Exactly solvable pieces for the spin-2 Heisenberg model on a partly bond-decorated trellis lattice, J = (1, 2/3, 1)

Spins 2 sit on the infinite trellis lattice with an extra site on each bond of one kind. Its 2D cell has four sites (A1, A2, B1, B2), and B2(1,0) is B2 shifted by (1,0) cells. Each cell's seven bonds form three symmetry classes:
class 1, J₁ = 1: A1–B2, A1–B2(1,0), A2–B1, A2–B1(1,0) (making chains)
class 2, J₂ = 2/3: A1–A2, A1–A2(1,0) (original bonds, making chains)
class 3, J₃ = 1: A1–A2(0,1) (original bonds, making dimers)
H = Σ J Sᵢ·Sⱼ counts each bond once, with ħ = 1. Bound the ground-state energy per site, e.

Decimal bounds are rounded outwards (lower ones down, upper ones up). Gaps and percentages come from the printed numbers.

Let cₖ be the mean of ⟨S·S⟩ over class k. The classes have 1, 1/2 and 1/4 bonds per site, so e = c₁ + (1/3)c₂ + (1/4)c₃. An operator inequality on a small piece, averaged over its symmetry copies, constrains c₁, c₂ and c₃ in any state. Minimizing e under such constraints gives a lower bound. A piece's sites are numbered as listed, and a sum of spins shares its letter with its quantum number.

Single bonds allow −6 ≤ c₁, c₂, c₃ ≤ 4, so e ≥ −19/2, with the optimum c = (−6, −6, −6).

Stars.
(a) On the three-arm star {A1, B2, A2(0,1), B2(1,0)}, K = S₂+S₃+S₄ and T = S₁+K give S₁·K = (1/2)T(T+1) − (1/2)K(K+1) − 3, with minimum −14 at (K, T) = (6, 4) (next −12 at (5, 3), then −10 at (4, 2)). Its bonds 1–2, 1–4 (class 1) and 1–3 (class 3) give 2c₁ + c₃ ≥ −14, which the last optimum's −18 violates.
(b) The three-arm star {A1, A2, B2, B2(1,0)} has the levels of (a). Its bonds 1–3, 1–4 (class 1) and 1–2 (class 2) give 2c₁ + c₂ ≥ −14, which the last optimum's −18 violates.
(c) On the four-arm star {A1, A2, B2, A2(1,0), B2(1,0)}, K = S₂+S₃+S₄+S₅ and T = S₁+K give S₁·K = (1/2)T(T+1) − (1/2)K(K+1) − 3, with minimum −18 at (K, T) = (8, 6) (next −16 at (7, 5), then −14 at (6, 4)). Its bonds 1–3, 1–5 (class 1) and 1–2, 1–4 (class 2) give 2c₁ + 2c₂ ≥ −18, which the last optimum's −24 violates.
By (a), (b) and (c), e = (1/4)(2c₁ + c₃) + (1/6)(2c₁ + c₂) + (1/12)(2c₁ + 2c₂) ≥ −7/2 − 7/3 − 3/2 = −22/3, now at c = (−5, −4, −4).

Complete multipartite pieces.
(d) On the square {A1, A1(1,0), A2(1,0), B2(1,0)} (opposite corners first), K = S₁+S₂, L = S₃+S₄ and T = K+L give K·L = (1/2)T(T+1) − (1/2)L(L+1) − (1/2)K(K+1), with minimum −20 at (K, L, T) = (4, 4, 0) (next −19 at (4, 4, 1)). Its bonds 1–4, 2–4 (class 1) and 1–3, 2–3 (class 2) give 2c₁ + 2c₂ ≥ −20, which the last optimum's −18 satisfies.
They gain nothing, as c = (−5, −4, −4) still satisfies the one inequality kept for these pieces.

Trial states give upper bounds.
Put A2 and B2 down and A1 and B1 up in every cell. Then 4 of 4, 2 of 2 and 1 of 1 bonds are antiparallel, so c = (−4, −4, −4) and e ≤ −19/3 < −6.3333.
On each antiparallel bond, with i up and j down, now apply exp(−2iθ SˣᵢSʸⱼ), and write s = sin θ, u = cos θ. These gates commute, and a partner of spin S shortens a site's mean spin by u^(2S). Summing 2S over a site's partners gives m = 20 (A1, A2) and 8 (B1, B2). With g = uᵐ⁻¹, a gated bond's ⟨S·S⟩ is multiplied by gᵢgⱼ + s(gᵢ + gⱼ):
  c₁ = −4u²⁶ − 4su⁷ − 4su¹⁹
  c₂ = −4u³⁸ − 8su¹⁹
  c₃ = −4u³⁸ − 8su¹⁹
At s = 0.06, c ≈ (−4.2857, −4.1989, −4.1989) and e ≤ −6.7350.

Each row keeps the pieces above it, except in the last column. Gaps run from the exact fractions above to the −6.7350 of the gated state, relative to its magnitude.
pieces added | inequalities kept for these pieces (the strongest for each left side) | e ≥ | gap | e ≥ from these and single bonds
single bonds | 6 | −9.5000 | 41% | −9.5000
stars | 13 | −7.3334 | 8.9% | −7.3334
complete multipartite pieces | 1 | −7.3334 | 8.9% | −8.8334
The last column also rests on:
  for complete multipartite pieces, e = (2/3)c₁ + (1/4)c₃ + (1/6)(2c₁ + 2c₂) ≥ −4 − 3/2 − 10/3 = −53/6
Of the inequalities kept in all rows together, ten aren't printed above, as no bound in the table needs them.

So −7.3334 ≤ e ≤ −6.7350. The gated state leaves slack 1.2297 in (a), 1.2297 in (b) and 1.0308 in (c). Multiplied by 1/4, 1/6 and 1/12, that is 51.4%, 34.2% and 14.4% of the gap of 0.5984. With e ≤ −6.7350, the inequalities above force c₁ ≤ −3.352; −5.648 ≤ c₂ ≤ −0.705; c₃ ≤ −0.273.